Magnetization steps of spins 1 on a 10-site fragment of the face-centred cubic lattice

All 10 sites have spin s = 1. H = Σ J Sᵢ·Sⱼ over 15 bonds:
J = 1 on 1–3, 1–4, 2–7, 2–8, 3–4, 3–5, 3–9, 4–6, 4–9, 5–6, 5–7, 6–8, 7–8, 7–10, 8–10
Bound the lowest energy E(S) of each total spin. With M the total Sᶻ, which M are provably the ground state's in H − hM?

Bounds on E(S) are rounded outwards (lower ones down, upper ones up). Gaps, steps and percentages come from the printed numbers.

The polarized state has E(10) = 15×1 = 15. A magnon Σ uᵢS⁻ᵢ lowers this by ε if εuᵢ = Σⱼ J sⱼ(uᵢ − uⱼ). Here Σⱼ J sⱼ is 2 on {1,2,9,10}, 4 on {3,4,7,8} and 3 on {5,6}, which leads to ε(ε − 2)³(ε − 3)(ε − 5)²(ε − 6)(ε² − 5ε + 2) = 0. The largest ε is 6. With each spin split into 2s spins 1/2, magnons are bosons whose hard cores and SᶻSᶻ repulsion (J > 0) only raise the energy, so E(10 − k) ≥ 15 − 6k, and ε is the saturation field. A mode with this ε has u = 1 on {3,6,7} and −1 on {4,5,8}, and 0 elsewhere.

For S = 3, split H − 1.5M into solvable pieces, whose minima add up to a lower bound. S(A) sums the spins on the sites A, and a ⊗ b → c gives the sizes of two spins and of their sum. M′ is a piece's own M:
  S₅·S₆ − 1.5M′ is least at 1 ⊗ 1 → 1: −1 − 1.5×1 = −2.5
  0.25 S₃·S(1,9) − 0.5M′ is least at 1 ⊗ 2 → 1: 0.25×(−3) − 0.5×1 = −1.25; likewise S₄·S(1,9), S₇·S(2,10) and S₈·S(2,10)
  0.25 S₃·S(1,5,9) is least at 1 ⊗ 3 → 2: 0.25×(−4) = −1; likewise S₄·S(1,6,9), S₇·S(2,5,10) and S₈·S(2,6,10)
  0.75 S₅·S(3,7) is least at 1 ⊗ 2 → 1: 0.75×(−3) = −2.25; likewise S₆·S(4,8)
  0.25 S(1,3,4)² − 0.5M′ is least at spin 0: 0.25×0 − 0.5×0 = 0; likewise S(2,7,8)², S(3,4,9)² and S(7,8,10)²
Bonds in several pieces get their full J: 0.5 + 2×0.25 = 1 on 1–3; 2×0.5 = 1 on 3–4; 0.75 + 0.25 = 1 on 3–5 (and bonds equivalent by symmetry). The pieces' fields total 3×0.5 = 1.5 on 1, 2, 3, 4, 7, 8, 9, 10; 1.5 on 5, 6. Subtract the squares' s(s+1) terms, 6. The sum is −2.5 − 4×1.25 − 4×1 − 2×2.25 − 6 = −22, so at M = S, E(S) ≥ −22 + 1.5S.

A moment bound minimizes ⟨H⟩ requiring only ⟨O†O⟩ ≥ 0 for spin polynomials O of a given degree (at degree 3, scalars and vectors on connected sites), and that S² acts as S(S+1) in the moments used. From degree 2 it also uses two facts about a sector's lowest state: ⟨[H, Sᵢ·Sⱼ×Sₖ]⟩ = 0, and ⟨[O, [H, O]]⟩ ≥ 0 for O = Σ c Sᵢ·Sⱼ. At S = 3 the sizes are 11 (<0.1 s), 164 (0.2 s) and 618 (0.5 s) moments. Certified bounds on E(S), with the pieces retuned for each S:
S | multiplets | magnons ≥ | pieces ≥ | degree 1 ≥ | degree 2 ≥ | degree 3 ≥ | trial ≤
9 | 9 | 9.000 | 8.600 | −1.546 | 8.843 | 8.999 | 9.000
8 | 45 | 3.000 | 2.200 | −6.354 | 3.430 | 3.631 | 3.645
7 | 155 | −3.000 | −3.800 | −10.481 | −1.278 | −1.056 | −1.015
6 | 405 | −9.000 | −8.600 | −13.921 | −5.296 | −5.069 | −5.013
5 | 837 | −15.000 | −13.000 | −16.657 | −8.632 | −8.390 | −8.313
4 | 1398 | −21.000 | −15.500 | −18.655 | −11.277 | −11.005 | −10.921
3 | 1890 | −27.000 | −17.500 | −19.844 | −13.150 | −12.847 | −12.755
2 | 2025 | −33.000 | −18.000 | −20.087 | −14.190 | −13.929 | −13.869
1 | 1585 | −39.000 | −18.000 | −19.526 | −14.172 | −13.929 | −13.793
0 | 603 | −45.000 | −18.000 | −19.123 | −13.910 | −13.622 | −13.503

Relative to the spectrum's width, about 15 + 13.869 = 28.869, the worst gaps to the trial energies are 109% for magnons (at S = 0), 16% for pieces (at S = 3), 37% for degree 1 (at S = 9), 1.4% for degree 2 (at S = 0) and 0.47% for degree 3 (at S = 1).

M = S is lowest wherever its trial energy − hS is below the lower bound − hS′ of every other spin S′. That proves these steps below saturation:
  M = 2 between h = −13.869 + 13.929 = 0.06 and −12.847 + 13.869 = 1.022
  M = 3 between h = −12.755 + 13.929 = 1.174 and −11.005 + 12.755 = 1.75
  M = 4 between h = −10.921 + 12.847 = 1.926 and −8.39 + 10.921 = 2.531
  M = 5 between h = −8.313 + 11.005 = 2.692 and −5.069 + 8.313 = 3.244
  M = 6 between h = −5.013 + 8.39 = 3.377 and −1.056 + 5.013 = 3.957
  M = 7 between h = −1.015 + 5.069 = 4.054 and 3.631 + 1.015 = 4.646
  M = 8 between h = 3.645 + 1.056 = 4.701 and 9 − 3.645 = 5.355
  M = 9 between h = 9 − 3.631 = 5.369 and 15 − 9 = 6
The widest of these, at 1/5 of the full M, spans 16% of the saturation field. With the upper and lower bounds swapped, the same test shows that S = 0 is never lowest at any h ≥ 0. The table leaves M = 1 undecided.